Ground-state bootstrap of a double well coupled to three harmonic modes

On the whole of ℝ⁴, with ħ = 1, H = ½(p_x² + p_y² + p_z² + p_w²) + V and
  V = 0.25(x² − 1)² + 0.25(y − x)² + 0.5(z − x)² + 0.5(w − x)².
Bound the ground energy E₀ on both sides.

Bounds, including derived ones, are rounded outwards (lower ones down, upper ones up). Widths, growth factors and percentages come from the printed numbers, and keep two significant digits.

Expanded, V = 0.25x⁴ + 0.75x² − 0.5xy − xz − xw + 0.25y² + 0.5z² + 0.5w² + 0.25. The ground state is invariant under (x, y, z, w) → (−x, −y, −z, −w) and (z, w) → (w, z). The partial derivatives of V are
  V_x = x³ + 1.5x − 0.5y − z − w
  V_y = −0.5x + 0.5y
  V_z = −x + z
  V_w = −x + w
Stationarity, ⟨[H, O]⟩ = 0, gives
  O = xp_x: ⟨p_x²⟩ = ⟨x⁴⟩ + 1.5⟨x²⟩ − 0.5⟨xy⟩ − ⟨xz⟩ − ⟨xw⟩
  O = yp_y: ⟨p_y²⟩ = −0.5⟨xy⟩ + 0.5⟨y²⟩
  O = zp_z: ⟨p_z²⟩ = −⟨xz⟩ + ⟨z²⟩
  O = xp_y − yp_x: −⟨x³y⟩ − 0.5⟨x²⟩ − ⟨xy⟩ + 0.5⟨y²⟩ + ⟨yz⟩ + ⟨yw⟩ = 0
  O = xp_z − zp_x: −⟨x³z⟩ − ⟨x²⟩ − 0.5⟨xz⟩ + 0.5⟨yz⟩ + ⟨z²⟩ + ⟨zw⟩ = 0
  O = xp_w − wp_x: −⟨x³w⟩ − ⟨x²⟩ − 0.5⟨xw⟩ + 0.5⟨yw⟩ + ⟨zw⟩ + ⟨w²⟩ = 0
So E₀ = ⟨ε⟩, with ε = 0.75x⁴ + 1.5x² − xy − 2xz − 2xw + 0.5y² + z² + w² + 0.25.

Every state has ⟨O†O⟩ ≥ 0, and the ground state also has ⟨O†[H, O]⟩ ≥ 0, as O cannot lower its energy. For O = ∂_x + W, with a polynomial W, these are ⟨P⟩ ≥ 0 and ⟨N⟩ ≥ 0, where
  P = xV_x + W² − W_x, N = ½V_xx − 2WV_x + 0.5|∇W|², and likewise in the other variables.

From below:
  O = ∂_x + 1.4x − 0.29y − 0.47z − 0.47w: P₁ = x⁴ + 3.46x² − 1.312xy − 2.316xz − 2.316xw + 0.0841y² + 0.2726yz + 0.2726yw + 0.2209z² + 0.4418zw + 0.2209w² − 1.4
  O = ∂_y − 0.29x + 0.61y − 0.1z − 0.1w: P₂ = 0.0841x² − 0.8538xy + 0.058xz + 0.058xw + 0.8721y² − 0.122yz − 0.122yw + 0.01z² + 0.02zw + 0.01w² − 0.61
  O = ∂_z − 0.47x − 0.1y + 0.84z − 0.14w: P₃ = 0.2209x² + 0.094xy − 1.7896xz + 0.1316xw + 0.01y² − 0.168yz + 0.028yw + 1.7056z² − 0.2352zw + 0.0196w² − 0.84
  O = ∂_w − 0.47x − 0.1y − 0.14z + 0.84w: P₄ = 0.2209x² + 0.094xy + 0.1316xz − 1.7896xw + 0.01y² + 0.028yz − 0.168yw + 0.0196z² − 0.2352zw + 1.7056w² − 0.84
  ε − 0.5P₁ − 0.5P₂ − 0.5P₃ − 0.5P₄ = 0.25x⁴ − 0.49295x² − 0.0111xy − 0.042xz − 0.042xw + 0.0119y² − 0.0053yz − 0.0053yw + 0.02195z² + 0.0043zw + 0.02195w² + 2.095
This equals 1.8 + Σ vᵀGv, where the positive pivots of G's Gaussian elimination show that it is a sum of squares:
  v = (x², 1), G = [0.25, −0.269975; −0.269975, 0.295], pivots ≈ 0.25, 0.0035
  v = (w, z, y, x), G = [0.02195, 0.00215, −0.00265, −0.021; 0.00215, 0.02195, −0.00265, −0.021; −0.00265, −0.00265, 0.0119, −0.00555; −0.021, −0.021, −0.00555, 0.047], pivots ≈ 0.022, 0.022, 0.011, 0.0013
Hence E₀ ≥ 1.8.

Give weight 1 to x and weight 2 to y, z, w and each momentum. Both conditions, for all O up to a total weight, and stationarity, for products of two such O, form a semidefinite program in the moments. Its least and greatest ⟨H⟩ bound E₀, and its duals are checked exactly. The width between the bounds is relative to the zero-point energy, E₀ − min V ≈ 2.07.

constraints | free moments | lower | upper | width | seconds
⟨V⟩ with position moments only | 8 | 0 | none | — | 0.01
weight 2, without ⟨O†[H, O]⟩ ≥ 0 | 7 | 1.84 | none | — | 0.02
weight 2 (10 operators) | 7 | 1.84 | 2.168 | 0.16 | 0.04
weight 3 (18 operators) | 18 | 2.059 | 2.127 | 0.033 | 0.07
weight 4 (54 operators) | 44 | 2.069377 | 2.06957 | 9.3×10⁻⁵ | 0.8
weight 5 (90 operators) | 109 | 2.06943048 | 2.06943232 | 8.9×10⁻⁷ | 4
weight 6 (210 operators) | 197 | 2.06943145 | 2.06943146 | 4.8×10⁻⁹ | 63

Trial states give E₀ ≤ 2.31 (Hartree product) and E₀ ≤ 2.06943159 (15 oscillator states a variable). The bootstrap's upper bound passes the first at weight 2.

With constraints left out at weight 4, each bound's distance from the opposite end of the best interval, [2.06943145, 2.06943146], grows by the factor in brackets:

restriction | lower | upper
momenta appear in no product | 2.048 (×390) | 2.166 (×700)
⟨O†O⟩ only without momenta | 1.83 (×4400) | 2.091 (×160)
⟨O†[H, O]⟩ ≥ 0 only to weight 3, stationarity kept | 2.059 (×190) | 2.127 (×420)
⟨O†O⟩ only to weight 3 | 2.06872 (×13) | 2.0759 (×47)
no O of weight 4 acts on y | 2.06893 (×9.2) | 2.0722 (×20)

The same constraints bound other means. The further columns are uncertified.

mean of | certified at weight 4 | a loose optimum at weight 2, without ⟨O†[H, O]⟩ ≥ 0 | Hartree product state
x² | [0.5710, 0.5723] | 1.079 | 0.44
y² | [0.9651, 0.9664] | 1.41 | 0.85
z² | [0.8001, 0.8014] | 1.27 | 0.64
xy | [0.3158, 0.3171] | 0.79 | 0.14
zw | [0.3001, 0.3014] | 0.77 | 0.14
yw | [0.2767, 0.2780] | 0.73 | 0.14
x⁴ | [0.8209, 0.8228] | 1.163 | 0.51
p_x² | [0.80966, 0.81023] | 0.71 | 0.83

The loose optimum has ⟨x⁴⟩/⟨x²⟩² = 1.00, as if |x| took a single value, while the true ratio is in [2.506, 2.524]. A Gaussian with variances 0.31, 0.71, 0.5 and 0.5, centred at (0.28, 0.28, 0.28, 0.28), gives E₀ ≤ 2.311, above the best upper bound by 12% of the zero-point energy. The harmonic approximation min V + ½Σω, with min V ≈ 0 and ω ≈ 0.55, 0.80, 1, 2.25, gives 2.3, which is provably too high.